Particular solutions in a notched heptagon

The vertices are A(2, 0), B(5, 1), C(5, 3), D(2, 4), E(2, 3), F(0, 3) and G(0, 1), anticlockwise. Enclose the lowest eigenvalues of the continuum −∇² with hard walls.

Bounds are rounded outwards (lower ones down, upper ones up), and the relative error ε is rounded up.

In polar coordinates about a corner, with θ = 0 on the next side and continuous across the polygon, write [ν] = J_ν(1.25r) sin νθ. If ν is a multiple of 180°/angle, this vanishes on both adjacent sides. The sum u of the terms below solves −∇²u = 1.25²u exactly, and is fitted to be small on the walls. Every fit starts from an accurate finite-element estimate of the level.

corner | angle | terms | r, θ at (3, 2) | value there
A | 135° | 2.13[4/3] + 2.07[8/3] + 2.28[4] | 2.236, 45.0° | 1.5250
B | 108.43° | 1.9[1.660] − 3.16[3.320] | 2.236, 63.4° | 1.2663
C | 108.43° | 0.61[1.660] + 2.06[3.320] | 2.236, 45.0° | 0.5173
D | 71.57° | −3.95[2.515] | 2.236, 26.6° | −1.3748
E | 270° | 1.11[2/3] + 0.82[4/3] + 1.33[2] − 3.76[8/3] − 4.49[10/3] − 3.23[4] | 1.414, 135.0° | 0.0098
F | 90° | −11.9[2] | 3.162, 71.6° | −2.6817
G | 116.57° | 1.55[1.544] + 5.19[3.088] | 3.162, 45.0° | 1.7482

side | u at its midpoint, corner by corner | proved bound on its size along the side
AB | −0.528 − 1.043 − 1.228 + 0.892 + 1.903 = −0.004 | 0.025
BC | 1.1658 − 0.9017 − 1.3724 + 1.3624 − 0.2583 = −0.0042 | 0.012
CD | 0.0376 − 0.5361 + 0.3938 + 0.8127 − 0.7115 = −0.0035 | 0.015
DE | −0.969 − 0.420 + 0.429 + 2.555 − 1.634 = −0.039 | 0.045
EF | −0.571 + 0.033 + 0.694 + 0.627 − 0.785 = −0.002 | 0.024
FG | 0.0212 − 0.1027 + 0.0861 + 1.6523 − 1.6473 = 0.0096 | 0.012
GA | 0.697 − 0.075 + 0.913 + 2.366 − 3.881 = 0.020 | 0.025

On the disc of radius 1.4 about (3, 2), the angular mean of u is 1.010 J₀(1.25r), whose square integrates to 1.010²π×1.4²(J₀² + J₁²), with J₀ = 0.369 and J₁ = 0.580 at the rim. So ‖u‖ ≥ 1.72. Then ε = (wall maximum)√area/‖u‖ ≤ 0.045√14/1.72 ≤ 0.098, and Moler–Payne puts a level between 1.25²/(1 ± ε), in [1.42, 1.74]. It is λ₁, since finite elements prove λ₂ ≥ 2.93. Longer sums, with the wavenumber refitted, give:

terms | relative error ε | lower | upper | time
24 | 0.0071 | 1.552 | 1.575 | 0.4 s
32 | 0.00056 | 1.5626 | 1.5645 | 0.5 s
40 | 0.00025 | 1.56316 | 1.56395 | 0.6 s
48 | 2.7×10⁻⁵ | 1.563513 | 1.563599 | 0.7 s

With one corner left out and all 40 terms placed at the others, ε is 0.51 without E (ν = 2/3), 0.019 without A (ν = 4/3), 0.0064 without G (ν = 1.544), 0.0045 without B (ν = 1.660), 0.0045 without C (ν = 1.660), 0.00051 without D (ν = 2.515) and 0.00034 without F (ν = 2).

Higher levels are enclosed in the same way, and numbered by finite-element bounds on their neighbours.

level | the one before ≤ | the next ≥ | ε, 48 terms | enclosure
2 | 1.57 | 4.69 | 1.8×10⁻⁵ | 2.95905 to 2.95917
3 | 2.96 | 4.93 | 0.00013 | 4.7628 to 4.7641
4 | 4.77 | 6.67 | 0.00012 | 5.0077 to 5.0090